Conditions for an energy difference from 2-RDM bounds: two As–H σ bonds and one lone pair of arsine with its As–H2, As–H3 and As–H4 bonds stretched to 3.45 Å

Arsine (AsH₃, SMILES [AsH3]), with its As–H2, As–H3 and As–H4 bonds stretched from 1.50 to 3.45 Å. We keep 6 electrons in 5 localized RHF/def2-SVP orbitals, and freeze the other 30. Filled in the mean field: 1 = s(As), 2 = σ(As–H3), 3 = σ(As–H4). Empty: 4 = σ*(As–H3), 5 = σ*(As–H4).

H = Σ h_pq E_pq + ½ Σ (pq|rs)(E_pq E_rs − δ_qr E_ps), where E_pq = a_p†a_q + b_p†b_q, and a and b annihilate up and down electrons. Our bounds are for this finite model, defined by these rounded integrals, with h_pq = h_qp, (pq|rs) = (qp|rs) = (rs|pq) and all others zero. Repulsion integrals under 2 were replaced by their mean field. All energies are in millihartree.
h11 = −2195, h22 = −1461, h33 = −1461, h44 = −1473, h55 = −1473, h12 = −38, h13 = −38, h14 = −37, h15 = −37, h23 = 2, h24 = −235, h25 = −3, h34 = −3, h35 = −235, h45 = −2
(11|11) = 461, (11|22) = 257, (11|33) = 257, (11|44) = 284, (11|55) = 284, (22|22) = 325, (22|33) = 174, (22|44) = 333, (22|55) = 184, (33|33) = 325, (33|44) = 184, (33|55) = 333, (44|44) = 355, (44|55) = 196, (55|55) = 355
(12|12) = 35, (13|13) = 35, (14|14) = 46, (15|15) = 46, (23|23) = 4, (24|24) = 159, (25|25) = 5, (34|34) = 5, (35|35) = 159, (45|45) = 7
(11|12) = −7, (11|13) = −7, (11|14) = −5, (11|15) = −5, (11|23) = −2, (11|24) = 119, (11|35) = 119, (11|45) = 2, (22|12) = 16, (22|14) = 19, (22|24) = −60, (22|25) = 2, (22|35) = 51, (33|13) = 16, (33|15) = 19, (33|24) = 51, (33|34) = 2, (33|35) = −60, (44|12) = 10, (44|14) = 13, (44|15) = 2, (44|24) = −57, (44|25) = 2, (44|35) = 60, (55|13) = 10, (55|14) = 2, (55|15) = 13, (55|24) = 60, (55|34) = 2, (55|35) = −57
(12|14) = 40, (12|24) = −4, (13|15) = 40, (13|35) = −4, (14|24) = −6, (14|45) = 2, (15|35) = −6, (15|45) = 2, (23|24) = −2, (23|25) = 5, (23|34) = 5, (23|35) = −2, (23|45) = 5, (24|35) = 36, (24|45) = 2, (25|34) = 5, (25|45) = 6, (34|45) = 6, (35|45) = 2

Let Δ be the energy of the lowest doublet with 5 electrons less that of the lowest singlet with 6, which is an ionization energy within these orbitals. The difference of two lower bounds only estimates Δ. A rigorous window takes each lower bound against the other state's upper bound, so its width is the sum of the two gaps. Which conditions narrow it? The variational 2-RDM (two-electron reduced density matrix) lower bound, or bootstrap, is a semidefinite program. Its unknowns are the one- and two-body moments (expectation values), and it minimizes ⟨H⟩ under conditions that the true state meets. The moments that it finds, the minimizer, need not be those of any state. They can be taken real, and averaged over spin rotations. For an open shell, averaging over rotations makes the program smaller but the bound weaker. We start with the sum rules ⟨N⟩ = 6, ⟨E_pq N⟩ = 6⟨E_pq⟩ and ⟨S²⟩ = 0 for the singlet, or ⟨N⟩ = 5, ⟨E_pq N⟩ = 5⟨E_pq⟩ and ⟨S²⟩ = ¾ for the doublet, and with ⟨O†O⟩ ≥ 0 for every O that removes two electrons (the P condition), adds two (Q) or moves one (G). At each step we try further conditions, going on to larger ones, up to a limit, if none gains much. We shortlist them by their results, and from that list keep for both states the cheapest that narrows the window at least three quarters as much as the best. Where a cost differs between the states we give the larger.

For orbital 1, say, α1 = a1†a1, β1 = b1†b1, α1′ = 1 − α1, n1 = E11, m1 = 2 − n1, q1 = n1 − 1, S1 is its spin, and z1 and s1 project on zero and single occupation. Numbers are computed in floating point unless they are called proved. Proved bounds are rounded outwards. Unproved energies and gains can be off by 1 in their last digit, as we round them so that they add up. Working uses the printed numbers, an expectation value given without working uses the unrounded moments, and a 0 may be a small number rounded.

The upper bounds come from trial states. Their main configurations are given as the number of electrons in each orbital, with their weights rounded down.
With 6 electrons, the lowest singlet eigenvector is at −6741.537, with 22200 40.1%, 20220 18.2%, 22002 18.2%, 21111 14.6%, 20022 8.2%, 11220 0.09%.
With 5 electrons, the lowest doublet eigenvector is at −6379.580, with 22100 15.3%, 21200 15.3%, 21110 11.1%, 21101 11.1%, 20120 6.9%, 21002 6.9%.
They put Δ at 361.957.

Step 1. P, Q and G leave gaps of 2.261 and 5.207. So the difference of the two lower bounds has an error of −2.946, and the window on Δ has width 7.468.

We look at the singlet. We show a few of the moments, rounded, in units of 10⁻⁴. We mostly pick ones that differ a lot from the trial state's, or that a test below depends on.
moment | meaning | trial state | minimizer
n4 | electrons in σ*(As–H3) | 6815 | 6406
S2·S3 | spin correlation of σ(As–H3) and σ(As–H4) | −757 | −130
S2·S5 | spin correlation of σ(As–H3) and σ*(As–H4) | −712 | −41
S3·S4 | spin correlation of σ(As–H4) and σ*(As–H3) | −712 | −41
S4·S5 | spin correlation of σ*(As–H3) and σ*(As–H4) | −758 | −124
E42² | a pair from σ(As–H3) to σ*(As–H3) | −7876 | −9102
E53² | a pair from σ(As–H4) to σ*(As–H4) | −7876 | −9102
Against the trial state, the minimizer changes the terms of H that move no electrons by +35.63. Among the others, it saves most on moving a pair from σ(As–H3) to σ*(As–H3) (−19.48), then a pair from σ(As–H4) to σ*(As–H4) (−19.48).

To find the numbered tests, we scan thousands of simple inequalities at the minimizer, and pick a few that it breaks, favouring short ones with a large estimated gain. For contrast, we sometimes add one that it meets.

(1) Let T = S1 + S2 + S3, the spin of s(As), σ(As–H3) and σ(As–H4), and X = s3 − s1 − s2. If just 3 is singly occupied, X = 1 and a spin is left over, so T² ≥ ¾. Otherwise X ≤ 0. So T² ≥ ¾X.
⟨T² − ¾X⟩ = ⟨(3/2) s1 + (3/2) s2 + 2 S1·S2 + 2 S1·S3 + 2 S2·S3⟩ = (3/2)(42) + (3/2)(193) + 2(−12) + 2(−12) + 2(−130) = 44.5, so it holds. The trial state gives 734.

Erdahl's T2 condition is ⟨O†O + OO†⟩ ≥ 0 for any sum O of products of a creator followed by two annihilators. The three-body terms cancel.
(2) This tests the amplitude for moving two electrons from σ(As–H4) and σ*(As–H3) to σ(As–H3) and σ*(As–H4) with the T2 operators u = a5†a2a4, v = b3†a2b2 and w = b5†b2a4, writing (u,v) for ⟨u†v + vu†⟩.
(u,u) = ⟨α2α4α5′ + α2′α4′α5⟩ = ⟨½ n4 − ¼ m2n4 + ¼ m2n5 − ¼ n4n5 + ⅓ S2·S4 − ⅓ S2·S5 − ⅓ S4·S5⟩ = ½(6406) − ¼(12579) + ¼(4361) − ¼(4385) + ⅓(38) − ⅓(−41) − ⅓(−124) ≈ 120
(v,v) = ⟨α2β2β3′ + α2′β2′β3⟩ = ⟨½ m3 + z2 − ½ m2m3⟩ = ½(6375) + 3091 − ½(4343) = 4107
(w,w) = ⟨β2α4β5′ + β2′α4′β5⟩ = ⟨½ n4 − ¼ m2n4 + ¼ m2n5 − ¼ n4n5 − ⅓ S2·S4 − ⅓ S2·S5 + ⅓ S4·S5⟩ = ½(6406) − ¼(12579) + ¼(4361) − ¼(4385) − ⅓(38) − ⅓(−41) + ⅓(−124) ≈ 11.9
(u,v) = ⟨a5†b2†b3a4⟩ = ⟨⅓ E23E54 + ⅙ E53E24⟩ = ⅓(−4445) + ⅙(222) ≈ −1445
(u,w) = ⟨a2†b5†b2a5⟩ = ⟨−⅔ S2·S5⟩ = −⅔(−41) ≈ 27.3
(v,w) = ⟨a2†b5†b3a4⟩ = ⟨⅙ E23E54 + ⅓ E53E24⟩ = ⅙(−4445) + ⅓(222) ≈ −667
For O = 2u + v + w, (O,O) = 4(120) + 4107 + 11.9 + 4(−1445) + 4(27.3) + 2(−667) ≈ −2406, which is impossible. The trial state gives 357.

We look at the doublet.
moment | meaning | trial state | minimizer
q5 | excess electrons in σ*(As–H4) | −4560 | −5420
s4 | σ*(As–H3) singly occupied | 3320 | 1013
q3q5 | excess electrons in σ(As–H4) times excess electrons in σ*(As–H4) | −3302 | −4980
S2·S3 | spin correlation of σ(As–H3) and σ(As–H4) | −1371 | −33
E42² | a pair from σ(As–H3) to σ*(As–H3) | −3063 | −4425
Against the trial state, the minimizer changes the terms of H that move no electrons by +30.40. Among the others, it saves most on moving a pair from σ(As–H3) to σ*(As–H3) (−21.65), then a pair from σ(As–H4) to σ*(As–H4) (−21.65), then two electrons from σ(As–H3) and σ(As–H4) to σ*(As–H3) and σ*(As–H4) (−14.76).

(3) X = −q3 − q5, or 2 less the electrons in σ(As–H4) and σ*(As–H4), takes integer values, so X² ≥ X.
⟨X⟩ = ⟨−q3 − q5⟩ = −575 − (−5420) = 4845
⟨X²⟩ = ⟨2 − s3 − s5 + 2 q3q5⟩ = 20000 − 4954 − 1013 + 2(−4980) = 4073
⟨½X(X − 1)⟩ = ½(4073) − ½(4845) = −386, which is impossible. The trial state gives 46.

T1 is like T2, but for products of three annihilators. T2′ extends T2 by letting each of its two squares add its own single annihilators, on any of the same orbitals, to O. Braces limit O to some orbitals. Doublet or quartet limits O to that spin. We can ask that a few orbitals have a positive reduced density matrix, with only the electron numbers and spins that the other orbitals can complete. Its higher moments are new unknowns, shared with any other condition on those orbitals.
A condition's cost is its number of Lagrange multipliers: one for an equation or inequality, and r(r + 1)/2 for each spin block with r rows, which makes 1000 for P, Q and G. Its gain is the rise in the bound when we add it and solve again.
To search for good orbitals for a type of condition, we estimate the gains of many choices for one state, solve with up to three of the most promising, and list the best for that state. Other candidates may just take the orbitals of a numbered test. In all we solve with 10 conditions, and list 7.
condition | cost | singlet's gain | doublet's gain | error | width
(2) alone | 1 | 0.825 | 0.000 | −3.771 | 6.643
(3) alone | 1 | 0.000 | 1.167 | −1.779 | 6.301
quartet T2 on {1,2} | 3 | 0.000 | 0.000 | −2.946 | 7.468
density matrix of {3,5} | 15 | 0.000 | 1.669 | −1.277 | 5.799
quartet T1 | 55 | 0.000 | 0.149 | −2.797 | 7.319
T2′ on {2,4} | 81 | 0.000 | 0.369 | −2.577 | 7.099
density matrix of {1,2,3} | 103 | 0.001 | 0.013 | −2.934 | 7.454
We keep the density matrix of {3,5}, and the gaps become 2.261 and 3.538.

Step 2. The doublet has the larger gap.
moment | meaning | trial state | minimizer
q4 | excess electrons in σ*(As–H3) | −4560 | −5152
s4 | σ*(As–H3) singly occupied | 3320 | 1236
q2q4 | excess electrons in σ(As–H3) times excess electrons in σ*(As–H3) | −3302 | −4743
S2·S3 | spin correlation of σ(As–H3) and σ(As–H4) | −1371 | −292
E42² | a pair from σ(As–H3) to σ*(As–H3) | −3063 | −4495

The negative eigenvalues of the whole T1 matrix, over spin orbitals, add up to −3111 in those units, with most weight on products of the orbitals 135 (15%), 224 (12%), 134 (10%) and 145 (9%). Those of T2 add up to −7288, led by 5†35 (9%), 4†24 (6%), 1†13 (5%) and 1†15 (4%).

(4) X = −q2 − q4, or 2 less the electrons in σ(As–H3) and σ*(As–H3), takes integer values, so X² ≥ X.
⟨X⟩ = ⟨−q2 − q4⟩ = −486 − (−5152) = 4666
⟨X²⟩ = ⟨2 − s2 − s4 + 2 q2q4⟩ = 20000 − 4738 − 1236 + 2(−4743) = 4540
⟨½X(X − 1)⟩ = ½(4540) − ½(4666) = −63, which is impossible. The trial state gives 46. Mixing in 63/109 ≈ 58% of the trial state would repair it, so alone it can close at most that much of the gap.

Three sets in braces give the orbitals for each of O's three factors.
We solve with 16 conditions, and list 7.
condition | cost | singlet's gain | doublet's gain | error | width
(4) alone | 1 | 0.000 | 0.055 | −1.222 | 5.744
quartet T2 on {1,4,5} | 45 | 0.004 | 0.068 | −1.213 | 5.727
density matrix of {1,2,4} | 103 | 0.075 | 0.910 | −0.442 | 4.814
T2′ on {4,5}†{3,5}{3,5} | 108 | 0.109 | 0.000 | −1.386 | 5.690
T2′ on {1,2,4}†{2,4}{2,4} | 177 | 0.000 | 0.179 | −1.098 | 5.620
density matrices of {1,2,4} and {2,4,5} | 206 | 0.423 | 0.989 | −0.711 | 4.387
T1 on {1,2,3,4} | 220 | 0.240 | 0.802 | −0.715 | 4.757
We keep the density matrices of {1,2,4} and {2,4,5}, and the gaps become 1.838 and 2.549.

Step 3. The doublet has the larger gap.
moment | meaning | trial state | minimizer
q3 | excess electrons in σ(As–H4) | −313 | 1082
s5 | σ*(As–H4) singly occupied | 3320 | 1483
S2·S5 | spin correlation of σ(As–H3) and σ*(As–H4) | −767 | 22
E53² | a pair from σ(As–H4) to σ*(As–H4) | −3063 | −5433
E42E53 | electrons from σ(As–H3) to σ*(As–H3) and from σ(As–H4) to σ*(As–H4) | −138 | −1675

We solve with 20 conditions, and list 8.
condition | cost | singlet's gain | doublet's gain | error | width
T2 on {1,2} | 39 | 0.000 | 0.000 | −0.711 | 4.387
quartet T2 on {1,4,5} | 45 | 0.000 | 0.021 | −0.690 | 4.366
quartet T1 | 55 | 0.000 | 0.114 | −0.597 | 4.273
T1 on {1}{3,5}{1,2,4} | 65 | 0.000 | 0.281 | −0.430 | 4.106
density matrix of {1,3,5} | 103 | 0.070 | 0.764 | −0.017 | 3.553
T1 on {2,3,4,5} | 220 | 1.238 | 0.389 | −1.560 | 2.760
quartet T2 on {1,2,4,5} | 300 | 0.009 | 0.113 | −0.607 | 4.265
quartet T2 on {1,4,5}†{1,3,4,5}{2,3,4,5} | 465 | 1.236 | 0.193 | −1.754 | 2.958
We keep T1 on {2,3,4,5}, and the gaps become 0.600 and 2.160. The window is narrower, but the two errors cancel less well than before.

Step 4. The doublet has the larger gap.
moment | meaning | trial state | minimizer
q3 | excess electrons in σ(As–H4) | −313 | 1132
s5 | σ*(As–H4) singly occupied | 3320 | 1563
S2·S5 | spin correlation of σ(As–H3) and σ*(As–H4) | −767 | −75
E53² | a pair from σ(As–H4) to σ*(As–H4) | −3063 | −5504
E42E53 | electrons from σ(As–H3) to σ*(As–H3) and from σ(As–H4) to σ*(As–H4) | −138 | −1050

We solve with 7 conditions, and list 4.
condition | cost | singlet's gain | doublet's gain | error | width
quartet T1 | 55 | 0.000 | 0.069 | −1.491 | 2.691
density matrices of {1,3,5} and {1,4,5} | 206 | 0.141 | 0.747 | −0.954 | 1.872
quartet T2 on {1,2,4,5} | 300 | 0.028 | 0.090 | −1.498 | 2.642
T1 on {1,3,5}{1,4,5}{2,3,5} | 520 | 0.146 | 0.910 | −0.796 | 1.704
We keep the density matrices of {1,3,5} and {1,4,5}, and the gaps become 0.459 and 1.413.

Step 5. The doublet has the larger gap.
moment | meaning | trial state | minimizer
S2·S3 | spin correlation of σ(As–H3) and σ(As–H4) | −1371 | −676
S2·S5 | spin correlation of σ(As–H3) and σ*(As–H4) | −767 | −173
S3·S4 | spin correlation of σ(As–H4) and σ*(As–H3) | −767 | −295
E42² | a pair from σ(As–H3) to σ*(As–H3) | −3063 | −4057
E53² | a pair from σ(As–H4) to σ*(As–H4) | −3063 | −4034

(5) The spin of σ(As–H3) can couple to σ*(As–H4) only while that holds one electron, and S2·S5 is −¾ in a singlet and ¼ in a triplet. So S2·S5 ≤ ¼ s5.
⟨¼ s5 − S2·S5⟩ = ¼(2209) − (−173) ≈ 725, so it holds. The trial state gives 1597.

We solve with 13 conditions, and list 8.
condition | cost | singlet's gain | doublet's gain | error | width
(5) for every choice of orbitals | 20 | 0.000 | 0.000 | −0.954 | 1.872
quartet T2 on {1,2,3} | 45 | 0.000 | 0.000 | −0.954 | 1.872
quartet T1 | 55 | 0.000 | 0.075 | −0.879 | 1.797
density matrices of {1,2,3} and {1,2,5} | 206 | 0.009 | 0.021 | −0.942 | 1.842
density matrices of {1,2,3}, {1,2,5}, {1,3,4} and {2,3,4} | 412 | 0.031 | 0.043 | −0.942 | 1.798
T1 on {3,5}{1,3,4,5}{2,3,4,5} | 451 | 0.072 | 0.386 | −0.640 | 1.414
all of T1 | 875 | 0.123 | 0.764 | −0.313 | 0.985
T2 on {1,3,5}†{1,2,3}{1,4,5} | 1626 | 0.004 | 0.196 | −0.762 | 1.672
We keep all of T1, and the gaps become 0.336 and 0.649.

Step 6. The doublet has the larger gap.
moment | meaning | trial state | minimizer
q3 | excess electrons in σ(As–H4) | −313 | 25
S2·S3 | spin correlation of σ(As–H3) and σ(As–H4) | −1371 | −755
S2·S5 | spin correlation of σ(As–H3) and σ*(As–H4) | −767 | −421
E42² | a pair from σ(As–H3) to σ*(As–H3) | −3063 | −3625
E53² | a pair from σ(As–H4) to σ*(As–H4) | −3063 | −3777

We solve with 5 conditions, and list 4.
condition | cost | singlet's gain | doublet's gain | error | width
quartet T1 | 55 | 0.000 | 0.000 | −0.313 | 0.985
density matrices of {1,2,3}, {1,2,5} and {2,3,4} | 309 | 0.005 | 0.033 | −0.285 | 0.947
quartet T2 | 1275 | 0.093 | 0.169 | −0.237 | 0.723
T2′ on {1,3,5}†{2,3,4,5}{1,2,3,4,5} | 3868 | 0.096 | 0.352 | −0.057 | 0.537
We keep T2′ on {1,3,5}†{2,3,4,5}{1,2,3,4,5}, and the gaps become 0.240 and 0.297.

For comparison, P, Q and G would leave 0.529 and 1.031 with all of T1 at a cost of 875, or 0.128 and 1.223 with all of T2′ at a cost of 10455.

For the member of the multiplet with Sz = S, which S₊ annihilates, instead of the average over rotations, P, Q and G alone would cost 2795 and leave an energy gap of 3.242 for the doublet.

For the conditions that we kept, the Lagrange multipliers write H as a constant plus terms with nonnegative expectation values (a sum-of-squares certificate, too long to print). Rounding them and the trial states, checking in exact arithmetic and rounding the result outwards proves −6741.778 ≤ E(singlet) ≤ −6741.537 and −6379.877 ≤ E(doublet) ≤ −6379.579.
So 361.660 ≤ Δ ≤ 362.199.